Moments of a positive wave function for a cosine potential between two walls

(a) A particle on 0 < θ < π, with ψ = 0 at both ends, has H = −d²/dθ² + V with V = cos 2θ (ħ²/2m = 1). E₀ is its lowest energy. Enclose E₀ by the method of Handy and Bessis, with no trial state.
(b) As in (a), with V = 3 cos 2θ.
(c) As in (a), with V = 5 cos 2θ.

Bounds are rounded outwards (lower ones down, upper ones up). Gaps and percentages come from the rounded numbers as printed.

(a) Writing ψ = f(θ) sin θ turns H into −∇² + V on f, where ∇²f = f″ + 2f′ cot θ, with weight sin²θ, and V gains the constant 1. With c = cos θ ∈ [−1, 1] and the constant 1 included, V = 2c².

The lowest eigenfunction f is positive, so μₙ = (c²ⁿ, f) are moments of a positive measure; set μ₀ = 1. Moving H onto the test function gives Eμₙ = (Hc²ⁿ, f), which fixes each next moment.

Eμ₀ = 2μ₁ gives μ₁ = E/2. As c² ≥ 0, μ₁ ≥ 0, that is E ≥ 0. As 1 − c² ≥ 0, μ₀ − μ₁ ≥ 0, that is E ≤ 2.

Eμ₁ = −2μ₀ + 8μ₁ + 2μ₂ gives μ₂ = (E² − 8E + 4)/4. As c²(1 − c²) ≥ 0, μ₁ − μ₂ ≥ 0, that is −E² + 10E − 4 ≥ 0. Its real zeros are near 0.41742 and 9.58. It is negative on [0, 0.417], so E₀ > 0.417. By Cauchy–Schwarz, μ₀μ₂ − μ₁² ≥ 0, that is E ≤ 0.5.

Eμ₂ = −12μ₁ + 24μ₂ + 2μ₃ gives μ₃ = (E³ − 32E² + 220E − 96)/8. By Cauchy–Schwarz with weight c², μ₁μ₃ − μ₂² ≥ 0, that is −4E³ + 37E² − 8E − 4 ≥ 0. Its real zeros are near −0.236, 0.470083 and 9.02. It is negative on [0.417, 0.47], so E₀ > 0.47. By Cauchy–Schwarz with weight 1 − c², (μ₀ − μ₁)(μ₂ − μ₃) − (μ₁ − μ₂)² ≥ 0, that is −4E³ + 49E² − 124E + 48 ≥ 0. Its real zeros are near 0.471600, 2.85 and 8.93. It is negative on [0.4716, 0.5], so E₀ < 0.4716.

Eμ₃ = −30μ₂ + 48μ₃ + 2μ₄ gives μ₄ = (E⁴ − 80E³ + 1816E² − 11136E + 4848)/16. By Cauchy–Schwarz with weight c² − c⁴, (μ₁ − μ₂)(μ₃ − μ₄) − (μ₂ − μ₃)² ≥ 0, that is −6E⁵ + 269E⁴ − 3612E³ + 16388E² − 11904E + 2336 ≥ 0. Its real zeros are near 0.368, 0.470646, 9.01, 9.99 and 25.0. It is negative on [0.47, 0.4706], so E₀ > 0.4706. By Cauchy–Schwarz with weight c⁴, μ₂μ₄ − μ₃² ≥ 0, that is −2E⁵ + 83E⁴ − 976E³ + 3888E² − 3424E + 848 ≥ 0. Its real zeros are near 0.470663, 0.622, 6.43, 9.01 and 25.0. It is negative on [0.4707, 0.4716], so E₀ < 0.4707.

So 0.470600 ≤ E₀ ≤ 0.470700, a gap of 0.0068% of the zero-point energy (1.47). Numerically (uncertified) E₀ ≈ 0.4706544. On the same scale the lower bounds 0.000000, 0.417000, 0.470000 and 0.470600 miss it by 32%, 3.6%, 0.045% and 0.0037%, and the upper bounds 2.000000, 0.500000, 0.471600 and 0.470700 by 104%, 2.0%, 0.064% and 0.0031%.

(b) With c = cos θ ∈ [−1, 1] and the constant 1 included, V = 6c² − 2.

Eμ₀ = 6μ₁ − 2μ₀ gives μ₁ = (E + 2)/6. As c² ≥ 0, μ₁ ≥ 0, that is E ≥ −2. As 1 − c² ≥ 0, μ₀ − μ₁ ≥ 0, that is E ≤ 4.

Eμ₁ = −2μ₀ + 6μ₁ + 6μ₂ gives μ₂ = (E² − 4E)/36. As c²(1 − c²) ≥ 0, μ₁ − μ₂ ≥ 0, that is −E² + 10E + 12 ≥ 0. Its real zeros are near −1.0828 and 11.1. It is negative on [−2, −1.09], so E₀ > −1.09. By Cauchy–Schwarz, μ₀μ₂ − μ₁² ≥ 0, that is E ≤ −0.5.

Eμ₂ = −12μ₁ + 22μ₂ + 6μ₃ gives μ₃ = (E³ − 26E² + 160E + 144)/216. By Cauchy–Schwarz with weight c², μ₁μ₃ − μ₂² ≥ 0, that is −4E³ + 23E² + 116E + 72 ≥ 0. Its real zeros are near −2.64, −0.74499 and 9.14. It is negative on [−1.09, −0.745], so E₀ > −0.745. By Cauchy–Schwarz with weight 1 − c², (μ₀ − μ₁)(μ₂ − μ₃) − (μ₁ − μ₂)² ≥ 0, that is −4E³ + 59E² − 208E − 180 ≥ 0. Its real zero is near −0.71385. It is negative on [−0.713, −0.5], so E₀ < −0.713.

Eμ₃ = −30μ₂ + 46μ₃ + 6μ₄ gives μ₄ = (E⁴ − 72E³ + 1536E² − 7936E − 6624)/1296. By Cauchy–Schwarz with weight c² − c⁴, (μ₁ − μ₂)(μ₃ − μ₄) − (μ₂ − μ₃)² ≥ 0, that is −2E⁵ + 89E⁴ − 1116E³ + 3044E² + 10720E + 5760 ≥ 0. Its real zeros are near −1.37, −0.733784, 9.09, 12.6 and 24.9. It is negative on [−0.745, −0.7338], so E₀ > −0.7338. By Cauchy–Schwarz with weight c⁴, μ₂μ₄ − μ₃² ≥ 0, that is −2E⁵ + 69E⁴ − 504E³ + 584E² − 1632E − 1728 ≥ 0. Its real zeros are near −0.732746, 9.09 and 24.7. It is negative on [−0.7327, −0.713], so E₀ < −0.7327.

So −0.73380 ≤ E₀ ≤ −0.73270, a gap of 0.048% of the zero-point energy (2.27). Numerically (uncertified) E₀ ≈ −0.733265. On the same scale the lower bounds −2.00000, −1.09000, −0.74500 and −0.73380 miss it by 56%, 16%, 0.52% and 0.024%, and the upper bounds 4.00000, −0.50000, −0.71300 and −0.73270 by 209%, 10%, 0.89% and 0.025%.

(c) With c = cos θ ∈ [−1, 1] and the constant 1 included, V = 10c² − 4.

Eμ₀ = 10μ₁ − 4μ₀ gives μ₁ = (E + 4)/10. As c² ≥ 0, μ₁ ≥ 0, that is E ≥ −4. As 1 − c² ≥ 0, μ₀ − μ₁ ≥ 0, that is E ≤ 6.

Eμ₁ = −2μ₀ + 4μ₁ + 10μ₂ gives μ₂ = (E² + 4)/100. As c²(1 − c²) ≥ 0, μ₁ − μ₂ ≥ 0, that is −E² + 10E + 36 ≥ 0. Its real zeros are near −2.8102 and 12.8. It is negative on [−4, −2.82], so E₀ > −2.82. By Cauchy–Schwarz, μ₀μ₂ − μ₁² ≥ 0, that is E ≤ −1.5.

Eμ₂ = −12μ₁ + 20μ₂ + 10μ₃ gives μ₃ = (E³ − 20E² + 124E + 400)/1000. By Cauchy–Schwarz with weight c², μ₁μ₃ − μ₂² ≥ 0, that is −4E³ + 9E² + 224E + 396 ≥ 0. Its real zeros are near −4.99, −2.11759 and 9.36. It is negative on [−2.82, −2.118], so E₀ > −2.118. By Cauchy–Schwarz with weight 1 − c², (μ₀ − μ₁)(μ₂ − μ₃) − (μ₁ − μ₂)² ≥ 0, that is −4E³ + 69E² − 276E − 864 ≥ 0. Its real zero is near −2.00666. It is negative on [−2.006, −1.5], so E₀ < −2.006.

Eμ₃ = −30μ₂ + 44μ₃ + 10μ₄ gives μ₄ = (E⁴ − 64E³ + 1304E² − 5056E − 16400)/10000. By Cauchy–Schwarz with weight c² − c⁴, (μ₁ − μ₂)(μ₃ − μ₄) − (μ₂ − μ₃)² ≥ 0, that is −6E⁵ + 265E⁴ − 2988E³ − 1340E² + 85344E + 151200 ≥ 0. Its real zeros are near −3.38, −2.079278, 9.19, 15.9 and 24.5. It is negative on [−2.118, −2.0793], so E₀ > −2.0793. By Cauchy–Schwarz with weight c⁴, μ₂μ₄ − μ₃² ≥ 0, that is −2E⁵ + 55E⁴ − 96E³ − 880E² − 9952E − 18800 ≥ 0. Its real zeros are near −2.073382, 9.15 and 24.4. It is negative on [−2.0733, −2.006], so E₀ < −2.0733.

Eμ₄ = −56μ₃ + 76μ₄ + 10μ₅ gives μ₅ = (E⁵ − 140E⁴ + 6728E³ − 115360E² + 437296E + 1470400)/100000. As c⁶(1 − c²)² ≥ 0, μ₃ − 2μ₄ + μ₅ ≥ 0, that is E⁵ − 160E⁴ + 8108E³ − 143440E² + 550816E + 1838400 ≥ 0. Its real zeros are near −2.076921, 9.20, 25.2, 47.9 and 79.8. It is negative on [−2.0793, −2.077], so E₀ > −2.077. As c⁸(1 − c²) ≥ 0, μ₄ − μ₅ ≥ 0, that is −E⁵ + 150E⁴ − 7368E³ + 128400E² − 487856E − 1634400 ≥ 0. Its real zeros are near −2.075544, 9.16, 25.3, 51.2 and 66.5. It is negative on [−2.0755, −2.0733], so E₀ < −2.0755.

So −2.07700 ≤ E₀ ≤ −2.07550, a gap of 0.051% of the zero-point energy (2.92). Numerically (uncertified) E₀ ≈ −2.076332. On the same scale the lower bounds −4.00000, −2.82000, −2.11800, −2.07930 and −2.07700 miss it by 66%, 25%, 1.4%, 0.10% and 0.023%, and the upper bounds 6.00000, −1.50000, −2.00600, −2.07330 and −2.07550 by 277%, 20%, 2.4%, 0.10% and 0.028%.